Necessary and sufficient conditions for the well (1 + 2r)/(1 + r)⁸ to bind

In the continuum in three dimensions, H = −∇² − g v(r) (ħ = 1, mass ½), with v(r) = (1 + 2r)/(1 + r)⁸. For angular momenta ℓ = 0, 1, 2, 4, 6, 7 and 12, bound the coupling at which the first bound state appears.

Bounds and their coefficients are rounded outwards (lower bounds down, sufficient couplings up). The table of lower bounds and the errors come from the printed numbers.

With t = ln r and λ = ℓ + ½, a sector binds exactly when some w(t), which stands for √r times the radial function, has ∫(w′² + λ²w²) dt < g∫q w² dt, where q = r²v. Hölder's inequality and the sharp Sobolev inequality on the line then require g^p I(p) ≥ C(2λ)^(2p−1), with I(p) = ∫q^p dt and C = p^p Γ(p)²/((p − 1)^(p−1) Γ(2p)) (Glaser–Martin–Grosse–Thirring). p = 1 is Bargmann's condition. Below, y = 1 + r.

I(1) = ∫₁^∞ [2/y⁶ − 3/y⁷ + 1/y⁸] dy = 2/5 − 1/2 + 1/7 = 3/70 ≈ 0.0428571, so g ≥ 140λ/3
I(5/4) = ∫ r^(3/2) (1 + 2r)^(5/4)/(1 + r)¹⁰ dr ≈ 0.0142248, so g ≥ 77.432λ^(6/5)
I(3/2) = ∫ r²(1 + 2r)^(3/2)/(1 + r)¹² dr ≈ 0.00483365, so g ≥ 89.330λ^(4/3)
I(2) = ∫₁^∞ [4/y¹¹ − 16/y¹² + 25/y¹³ − 19/y¹⁴ + 7/y¹⁵ − 1/y¹⁶] dy = 2/5 − 16/11 + 25/12 − 19/13 + 1/2 − 1/15 = 1/1716 ≈ 0.000582751, so g ≥ 95.666λ^(3/2)
I(3) = ∫₁^∞ [8/y¹⁶ − 52/y¹⁷ + 146/y¹⁸ − 231/y¹⁹ + 225/y²⁰ − 138/y²¹ + 52/y²² − 11/y²³ + 1/y²⁴] dy = 8/15 − 13/4 + 146/17 − 77/6 + 225/19 − 69/10 + 52/21 − 1/2 + 1/23 = 29/3120180 ≈ 9.29434×10⁻⁶, so g ≥ 91.841λ^(5/3)
I(4) = ∫₁^∞ [16/y²¹ − 144/y²² + 584/y²³ − 1408/y²⁴ + 2241/y²⁵ − 2471/y²⁶ + 1925/y²⁷ − 1059/y²⁸ + 403/y²⁹ − 101/y³⁰ + 15/y³¹ − 1/y³²] dy = 4/5 − 48/7 + 292/11 − 1408/23 + 747/8 − 2471/25 + 1925/26 − 353/9 + 403/28 − 101/29 + 1/2 − 1/31 = 5881/37255818600 ≈ 1.57855×10⁻⁷, so g ≥ 86.084λ^(7/4)
I(6) ≈ 4.97695×10⁻¹¹, so g ≥ 77.792λ^(11/6)
p → ∞ is Hardy's bound. q peaks at r ≈ 0.447, where dq/dr = −2r(5r² − 1)/(1 + r)⁹ vanishes, and q ≤ 0.019691 gives g ≥ 50.784λ².

The resulting lower bounds on g are:
ℓ | p = 1 | 5/4 | 3/2 | 2 | 3 | 4 | 6 | ∞
0 | 23.3 | 33.7 | 35.450 | 33.8 | 28.9 | 25.5 | 21.8 | 12.6
1 | 70.0 | 125 | 153 | 175.7 | 180.51 | 175.0 | 163 | 114
2 | 116 | 232 | 303 | 378 | 422.9 | 427.87 | 417 | 317
4 | 210 | 470 | 663 | 913 | 1126 | 1196 | 1226.0 | 1028
6 | 303 | 731 | 1083 | 1585 | 2079 | 2277 | 2405 | 2145
7 | 350 | 868 | 1311 | 1964 | 2639 | 2926 | 3127 | 2856
12 | 583 | 1604 | 2591 | 4227 | 6183 | 7153 | 7978 | 7935

As v never rises, the s wave also needs √g ∫√v dr ≥ π/2 (Calogero–Cohn), and ∫√v dr ≈ 0.452065 gives g ≥ 12.0. Martin's s-wave condition is g² ∫v dr ∫r²v dr ≥ 1. Here ∫v dr = 1/3 − 1/7 = 4/21 ≈ 0.190476 and ∫r²v dr = 1/2 − 1 + 2/3 − 1/7 = 1/42 ≈ 0.0238095, so g ≥ 14.8.

Any trial w gives a sufficient coupling, the left side's integral over the right's. Calogero's has a kink at r = R, and the Sobolev optimizers are smooth.
ℓ = 0: √min(r/R, R/r) with R = 0.42 gives 1/0.023811, or 42.0. √sech(ln(r/0.41)) gives (3π/8)/0.0331407, or 35.549.
ℓ = 1: min(r/R, R/r)^(3/2) with R = 0.44 gives 3/0.011635, or 258. sech²(3 ln(r/0.42)/4) gives (24/5)/0.0263785, or 181.97.
ℓ = 2: min(r/R, R/r)^(5/2) with R = 0.44 gives 5/0.0074834, or 669. sech³(5 ln(r/0.43)/6) gives (64/7)/0.0213381, or 428.48.
ℓ = 4: min(r/R, R/r)^(9/2) with R = 0.44 gives 9/0.0043005, or 2093. sech⁵(9 ln(r/0.44)/10) gives (1536/77)/0.0162640, or 1226.52.
ℓ = 6: min(r/R, R/r)^(13/2) with R = 0.44 gives 13/0.0030034, or 4329. sech⁸(13 ln(r/0.44)/16) gives (32768/935)/0.0144151, or 2431.20.
ℓ = 7: min(r/R, R/r)^(15/2) with R = 0.44 gives 15/0.0026083, or 5751. sech⁸(15 ln(r/0.44)/16) gives (98304/2431)/0.01269291, or 3185.85.
ℓ = 12: min(r/R, R/r)^(25/2) with R = 0.44 gives 25/0.0015713, or 15911. sech⁸(25 ln(r/0.44)/16) gives (163840/2431)/0.00786626, or 8568.

A validated node count gives the true thresholds, and relative errors are measured from the middle of its interval. The table has them for the better upper bound and for the best finite p above. Its last columns share out the latter's loss, unless that is negligible, between the two inequalities, in the true state (uncertified).
ℓ | between | upper bound's error | p | its error | Hölder's share | Sobolev's
0 | 35.5246 and 35.5247 | 0.069% | 3/2 | 0.21% | 78% | 22%
1 | 181.381 and 181.382 | 0.32% | 3 | 0.48% | 63% | 37%
2 | 428.260 and 428.261 | 0.051% | 4 | 0.091% | 67% | 33%
4 | 1226.323 and 1226.324 | 0.016% | 6 | 0.026% | 69% | 31%
6 | 2430.517 and 2430.518 | 0.028% | 6 | 1.0% | 53% | 47%
7 | 3184.951 and 3184.952 | 0.028% | 6 | 1.8% | 53% | 47%
12 | 8480.6 and 8480.7 | 1.0% | 6 | 5.9% | 52% | 48%